Temple's bound for Li₂H₇¹²⁺ as a piece of the square lattice

Nuclei 1–9, of charges 1, 1, 3, 1, 1, 1, 3, 1, 1, are fixed in the xy plane at (0,0), (1,0), (2,0), (2,1), (3,1), (4,1), (4,2), (5,2) and (6,2), in units of 0.6. An electron in ℝ³, at distances r₁, …, r₉ from them, has H = −½Δ − 1/r₁ − 1/r₂ − 3/r₃ − 1/r₄ − 1/r₅ − 1/r₆ − 3/r₇ − 1/r₈ − 1/r₉ in atomic units. We enclose its ground energy E from a trial function's mean ⟨H⟩ and variance σ².

Bounds are rounded outwards (lower ones down, upper ones up), and gaps come from the printed numbers. Each basis's ⟨H⟩ and Eckart's numerator are rounded up, and ρ and Eckart's denominator down.

The point group C₂h makes the sites within {1,9}, {2,8}, {3,7} and {4,6} equivalent. The distances, which the sums use unrounded, are
site | to 1,9 | to 2,8 | to 3,7 | to 4,6 | to 5 | others' charge/distance, summed | ⟨H⟩ in its 1s orbital
1 | 3.79 | 0.6, 3.23 | 1.2, 2.68 | 1.34, 2.47 | 1.90 | 7.53 | −6.55
2 | 0.6, 3.23 | 2.68 | 0.6, 2.16 | 0.849, 1.90 | 1.34 | 11.2 | −7.85
3 | 1.2, 2.68 | 0.6, 2.16 | 1.70 | 0.6, 1.34 | 0.849 | 8.69 | −12.9
4 | 1.34, 2.47 | 0.849, 1.90 | 0.6, 1.34 | 1.2 | 0.6 | 12.6 | −8.79
5 | 1.90 (×2) | 1.34 (×2) | 0.849 (×2) | 0.6 (×2) | – | 12.9 | −9.14

The ground state has no node, so the group leaves it unchanged, and all trial functions below are invariant too. If ρ is at most the next level of that symmetry, then ⟨(H−E)(H−ρ)⟩ ≥ 0, so E ≥ ⟨H⟩ − σ²/(ρ − ⟨H⟩) once ⟨H⟩ < ρ. Birman–Schwinger with N Sturmian shells on each of the 9 sites and a bounded tail certifies these floors under the first three such levels:
N | lowest | second | third | time
2 | −20.6 | −14.6 | −14.0 | 70 ms
4 | −15.1 | −10.9 | −9.33 | 70 ms
6 | −14.0 | −10.1 | −8.21 | 0.1 s
8 | −13.8 | −9.80 | −7.92 | 0.4 s
11 | −13.67 | −9.715 | −7.814 | 2.6 s
So take ρ = −9.72.

As a first trial function u, add up
e^(−rᵢ²) + 2e^(−8rᵢ²) for i = 2,8;
e^(−rᵢ²) + 10e^(−8rᵢ²) for i = 3,7;
−e^(−rᵢ²) + 3e^(−8rᵢ²) for i = 4,6;
3e^(−r₅²) + 4e^(−8r₅²).
With T = −½Δ and V = T − H, normalized u has ⟨T⟩ = 3.81, ⟨V⟩ = 16.96, ‖Tu‖² = 52.7, 2⟨Tu,Vu⟩ = 197.8 and ⟨V²⟩ = 344.2. So ⟨H⟩ is in [−13.15, −13.14] and σ² = ‖Hu‖² − ⟨H⟩² ≈ 52.7 − 197.8 + 344.2 − 172.8, from unrounded integrals, is at most 26.3, which gives E ≥ −13.15 − 26.3/3.42 ≥ −20.9.

Now give each site Gaussians with exponents 0.2×2.5ʲ, j = 0–31 for s, 1–10 for p, 1–6 for d and 2–4 for f, and keep their combinations of that symmetry; the interval integrals take 66 s. Temple uses the Ritz vector, and Lehmann's bound is Temple's maximized over the basis, which grows in j or in angular momentum, whichever gives the smaller σ². The split is the percentage of σ² within 0.04 of a site, from 0.04 to 0.4, and beyond 0.4 (uncertified).
basis | size | ⟨H⟩ | σ² ≤ | split | Temple | Lehmann | its gap/(−E)
s, j≤3 | 20 | −13.20 | 19.0 | 37/53/10 | −18.7 | −15.7 | 18%
s, j≤6 | 35 | −13.56 | 13.9 | 83/15/2 | −17.2 | −14.9 | 9.8%
s, j≤10 | 55 | −13.571 | 3.29 | 80/15/5 | −14.43 | −14.16 | 4.3%
s, j≤15 | 80 | −13.571 | 0.937 | 31/50/19 | −13.82 | −13.80 | 1.7%
sp, j≤15 | 160 | −13.6075 | 0.318 | 88/8/4 | −13.690 | −13.671 | 0.47%
sp, j≤20 | 185 | −13.6075 | 0.0672 | 44/36/20 | −13.625 | −13.624 | 0.12%
spd, j≤20 | 275 | −13.60844 | 0.0292 | 97/2/1 | −13.6160 | −13.6155 | 0.052%
spd, j≤25 | 300 | −13.608449 | 0.00392 | 75/17/8 | −13.60946 | −13.60939 | 0.0069%
spd, j≤31 | 330 | −13.608449 | 0.00124 | 21/54/25 | −13.60877 | −13.60872 | 0.0020%
spdf, j≤31 | 378 | −13.608455 | 0.000623 | 34/46/20 | −13.60862 | −13.60861 | 0.0011%
In the last row Temple's bound is 0.000623/3.89 ≈ 0.00016 under ⟨H⟩, and beats the Sturmian floor −13.67.

Raising the top exponent from 1.8×10⁷ to 1.8×10⁹ divides σ² by 7.4 and lifts Temple's bound by 0.0065, while the unrounded ⟨H⟩ moves by less than 10⁻⁹. A missing cusp costs variance in proportion to (charge × ψ)² at the site. The best ψ has |ψ| = 0.052 at {1,9}, |ψ| = 0.39 at {2,8}, |ψ| = 1.9 at {3,7}, |ψ| = 0.71 at {4,6} and |ψ| = 0.78 at {5}, which, counting every site, predicts shares of <1%, <1%, 97%, 2% and 1%; within 0.04 of the sites, the row spd, j≤20 has <1%, <1%, 97%, 1% and 1%. In the row s, j≤6, Lehmann's vector cuts Temple's error, measured from −13.608455, 2.8-fold although only 56% of it is the wanted state; 41% is the last row's second Ritz state, at −9.67.

Leaving out some of the 378 functions moves the two unrounded bounds as follows:
left out | ⟨H⟩ rises by | Lehmann falls by
j>10 | 5.3×10⁻⁵ | 0.20
exponents up to 0.5 | 9.0×10⁻⁶ | 3.6×10⁻⁵
p | 0.00064 | 0.012
d | 0.00042 | 0.0045
f | 5.6×10⁻⁶ | 0.00011
those on {1,9} | 3.0×10⁻⁵ | 0.00067
those on {2,8} | 0.0018 | 0.012
those on {3,7} | 0.21 | 0.24
those on {4,6} | 0.0064 | 0.068
those on {5} | 0.0034 | 0.015

The second level's floor from N = 2, −14.6, is under E itself and can't serve as ρ. With ρ = −10.9 from N = 4, Temple's last gap would be 0.00023 in place of 0.00016. Ignoring symmetry, ρ couldn't exceed the first excited level, about −12.989 (uncertified), which would widen the gap at least 6.2-fold. Lehmann's method with two levels under ρ = −7.82 gives E ≥ −13.60856. Its floor for the second level of this symmetry, with the second Ritz value, puts that level in [−9.67102, −9.67080], which is [3.93743, 3.93776] above E. By Eckart's inequality, at most (⟨H⟩ − E)/(ρ − E) ≤ 0.00011/3.88 ≤ 2.9×10⁻⁵ of the last Ritz vector's squared norm lies outside the true state. Altogether −13.60856 ≤ E ≤ −13.608455.